Delsarte–Yudin bounds for 46 particles on the sphere S⁵ with the Riesz repulsion 1/r²

N = 46 classical particles lie on the unit sphere in ℝ⁶, and r is the chord between two. The energy E sums 1/r² over all 1035 pairs, and E₀ is its minimum.

Bounds are rounded outwards (lower ones down, upper ones up) after allowing for numerical error, which can move even a round value. Gaps come from the printed bounds.

With t = x·y = 1 − r²/2, a pair has f(t) = 1/(2 − 2t). The zonal polynomials of S⁵ are P₁ = t, P₂ = (6t² − 1)/5, P₃ = (8t³ − 3t)/5, P₄ = (80t⁴ − 48t² + 3)/35, P₅ = (24t⁵ − 20t³ + 3t)/7, P₆ = (112t⁶ − 120t⁴ + 30t² − 1)/21, … By the addition theorem, each structure factor S_k = 1 + (1/23) Σ_pairs P_k(t) is a sum of squares. For h = Σ c_k P_k,
E = 1058 c₀ − 23 h(1) + Σ_pairs (f − h) + 23 Σ_(k≥1) c_k S_k,
so E₀ ≥ 1058 c₀ − 23 h(1) if h ≤ f and c₁, c₂, … ≥ 0.

Where should h touch f? The uniform moments are ⟨t^j⟩ = 0, 1/6, 0, 1/16, 0, 1/32, … If S₁ to S_m vanished, a particle's 45 partners would have Σ t^j = 46⟨t^j⟩ − 1 = −1, 20/3, −1, 15/8, −1, 7/16, … up to j = m. Rule m, the Gauss or Radau quadrature for these sums, puts w partners at each root t of a polynomial. As f's derivatives are nonnegative, its Hermite interpolant there is an h ≤ f. Each has c_k ≥ 0, and proves E₀ ≥ 23 Σ w f. The last column is the rule's own 1 + Σ w P_(m+1)(t), which no real configuration can make negative. All entries are calculated from the unrounded t and w.
m | polynomial | t (w) | f(t) | lower bound | S_(m+1)
1 | 45t + 1 | −0.022 (45) | 0.4891 | 506.2 | −8.0
2 | (t + 1)(132t − 17) | −1 (6.02), 0.129 (38.98) | 0.2500, 0.5739 | 549.1 | −7.9
3 | 117t² + 15t − 17 | −0.451 (20.06), 0.322 (24.94) | 0.3447, 0.7379 | 582.29 | −1.8
4 | (t + 1)(136t² − 4t − 17) | −1 (1.18), −0.339 (22.56), 0.369 (21.26) | 0.2500, 0.3734, 0.7918 | 587.68 | −0.48
5 | 152t³ + 120t² − 27t − 15 | −0.863 (2.3), −0.304 (22.21), 0.377 (20.49) | 0.2684, 0.3836, 0.8024 | 588.31 | 3.1
At m = 6, the rule has a root outside (−1, 1). Rule 5 has S₇ = 1.7, S₈ = −0.49, S₉ = 0.83, S₁₀ = 1.3, S₁₁ = 1.2.

For an explicit h of degree 5, round the nodes to −0.9, −0.9, −0.3, −0.3, 0.4, 0.4 (doubled where h is tangent). Calculated unrounded and shown to 5 decimals, f's divided differences are
order 0: 0.26316, 0.26316, 0.38462, 0.38462, 0.83333, 0.83333
order 1: 0.1385, 0.20243, 0.29586, 0.64103, 1.38889
order 2: 0.10654, 0.15571, 0.4931, 1.06838
order 3: 0.08196, 0.25952, 0.82183
order 4: 0.13659, 0.43254
order 5: 0.22765
h = 0.26316 + 0.1385(t + 0.9) + 0.10654(t + 0.9)² + 0.08196(t + 0.9)²(t + 0.3) + 0.13659(t + 0.9)²(t + 0.3)² + 0.22765(t + 0.9)²(t + 0.3)²(t − 0.4)
= 0.49734 + 0.48702t + 0.51632t² + 0.64198t³ + 0.5919t⁴ + 0.22765t⁵
= 0.62039 + 0.77045 P₁ + 0.72621 P₂ + 0.51981 P₃ + 0.25896 P₄ + 0.0664 P₅.
Here f − h = (t + 0.9)²(t + 0.3)²(t − 0.4)² f⁽⁶⁾(ξ)/720 ≥ 0, h(1) = 2.9622 and E₀ ≥ 588.2.

Rule 5 violates S₈ ≥ 0. Linear programs go further, with h ≤ f proved in interval arithmetic.
degree | k > 5 held at S_k ≈ 0 | nearest shells t (w) with w ≥ 0.01, uncertified | lower bound | next S_k ≤ −0.002 (k ≤ 20) | seconds
8 | 8 | −0.786 (2.25), −0.297 (21.89), 0.377 (20.43) | 588.347 | – | 0.07

The best of 1000 numerical descents has, numerically, 5 kinds of site (18 + 12 + 12 + 2 + 2), with t from −1 to 0.521. Its verified energy gives 588.347 ≤ E₀ ≤ 589.344. Random positions average 690.0, so the correlation energy (the amount that the upper bound saves) is 100.7. Relative to the correlation energy, the gap is 83% at degree 1, 40% at 2, 7.0% at 3, 1.7% at 4, 1.0% at 5 and 0.99% at 8.

Of the remaining gap of 0.997, Σ (f − h) supplies 68.4% (all shares are uncertified, and from unrounded values). Here the trial's pairs are assigned to the relaxed optimum's nearest shell in t:
r | partners, relaxed | partners, trial | share of gap
1.116 | 20.4 | 22 | 59.0%
1.611 | 21.9 | 22 | 9.4%
1.890 | 2.25 | 0 | 0%
2.000 | 0.43 | 1 | under 0.1%
The S_k supply 31.6%. Forbidding P_k at degree 8 adds the last column to the relative gap. A 0 means zero within the solvers' tolerance.
k | c_k | relaxed S_k | trial S_k | share of gap | loss
1 | 0.765 | 0 | 0 | 0% | 254%
2 | 0.715 | 0 | 0.0013 | 2.2% | 75%
3 | 0.506 | 0 | 0 | 0% | 34%
4 | 0.250 | 0 | 0.035 | 20.3% | 5.9%
5 | 0.0672 | 0 | 0 | 0% | 0.66%
6 | 0 | 3.2 | 3.7 | 0% | 0
7 | 0 | 1.4 | 0 | 0% | 0
8 | 0.00319 | 0 | 1.2 | 9.1% | 0.031%

No slack term can exceed the gap, so a ground state has every r ≥ 0.57 (by interval bounds on the last f − h; the trial's least is 0.979) and S₁ ≤ 0.997/(23c₁) ≤ 0.057, or |Σx| ≤ 1.7.